Hydrogen in a spherical cavity with a screening cloud and a Robin wall: local-energy bounds

In atomic units, H = −½∇² − 1/r + 0.1875 − (1/1024)r² acts in the 3D continuum region r < 8, with ∂ψ/∂r = −½ψ at r = 8. The terms after the first two are the potential of a uniform cloud of charge −1 that fills the ball. Bound E, the lowest level with ℓ = 3, from both sides. Levels are counted within that sector.

Bounds are rounded outwards (lower ones down, upper ones up). Gaps come from the printed numbers.

Put r = 8x and write the radial function as r³ f(x). On 0 < x < 1,
  Hf = [−x f″ − 8f′ − (16 − 24x + 8x³)f]/(128x).
The boundary condition is f′(1) = −7f(1). If f > 0 inside, E lies between the extremes of the local energy e = Hf/f (Barta). For e to stay finite, f needs f′(0) = −2f(0) (the cusp).

For f = a₀ + a₁x + a₂x² that means 2a₀ + a₁ = 0 and 7a₀ + 8a₁ + 9a₂ = 0, so f = 1 − 2x + x². It has a multiple zero at an end, and gives no two-sided bound.

Degree 3 allows:
  f = 30 − 60x + 40x² − 9x³,
  f′ = −60 + 80x − 27x²,
  f″ = 80 − 54x,
  128x·Hf = 960x − 1810x² + 864x³ + 264x⁴ − 320x⁵ + 72x⁶,
  e = (480 − 905x + 432x² + 132x³ − 160x⁴ + 36x⁵)/(1920 − 3840x + 2560x² − 576x³).
Expand both polynomials in x^j(1 − x)^(5 − j):
j | numerator | denominator | ratio
0 | 480 | 1920 | 0.2500
1 | 1495 | 5760 | 0.2595
2 | 1612 | 6400 | 0.2519
3 | 798 | 3264 | 0.2445
4 | 180 | 768 | 0.2344
5 | 15 | 64 | 0.2344
The denominators are positive, so f has no other zero and e is a weighted mean of the ratios. Rows 4 and 1, rounded outwards, prove 0.2343 ≤ E ≤ 0.2596. Subdivision sharpens that to 0.2343 ≤ E ≤ 0.2541, with e least at x = 1.

Degree 4 does better:
  f = 56 − 112x + 79x² − 24x³ + 3x⁴,
  f′ = −112 + 158x − 72x² + 12x³,
  f″ = 158 − 144x + 36x²,
  128x·Hf = 1714x − 3232x² + 1700x³ + 272x⁴ − 560x⁵ + 192x⁶ − 24x⁷,
  e = (857 − 1616x + 850x² + 136x³ − 280x⁴ + 96x⁵ − 12x⁶)/(3584 − 7168x + 5056x² − 1536x³ + 192x⁴).
Expand both polynomials in x^j(1 − x)^(6 − j):
j | numerator | denominator | ratio
0 | 857 | 3584 | 0.23912
1 | 3526 | 14336 | 0.24595
2 | 5625 | 22976 | 0.24482
3 | 4516 | 18688 | 0.24165
4 | 1923 | 8000 | 0.24038
5 | 406 | 1664 | 0.24399
6 | 31 | 128 | 0.24219
Rows 0 and 1, rounded outwards, prove 0.23911 ≤ E ≤ 0.24596. Subdivision sharpens that to 0.23911 ≤ E ≤ 0.24373, with e least at x = 0.

The next level in the sector is Δ ≈ 0.346 higher. Polynomials fitted to flatten e about a numerical solution's energy, checked exactly, give:
degree | lower | upper | gap/Δ | seconds
4 | 0.2398 | 0.2444 | 0.013 | 0.007
6 | 0.24229 | 0.24268 | 0.0011 | 0.01
8 | 0.2424859 | 0.2424879 | 5.8e-6 | 0.01
10 | 0.24248683 | 0.24248696 | 3.8e-7 | 0.02

At E ≈ 0.2425 the eigenfunction's series begins 1 − 2x + 1.39x² − 0.270x³ − 0.305x⁴, and f/56 begins 1 − 2x + 1.41x² − 0.429x³ + 0.0536x⁴. The printed f of degree 4 has ⟨r⟩ ≈ 6.229, against 6.230 for the eigenfunction (both uncertified). Its bounds are 0.013 Δ apart, while its mean energy is only 5.6e-7 Δ above E (from unrounded values).

Local-energy bounds on the lowest level at four values of ℓ:
ℓ | lower | upper
0 | −0.31548 | −0.31547
1 | 0.04351 | 0.04352
2 | 0.14493 | 0.14494
3 | 0.24248 | 0.24249
So E lies above the lowest levels of ℓ = 0, 1 and 2.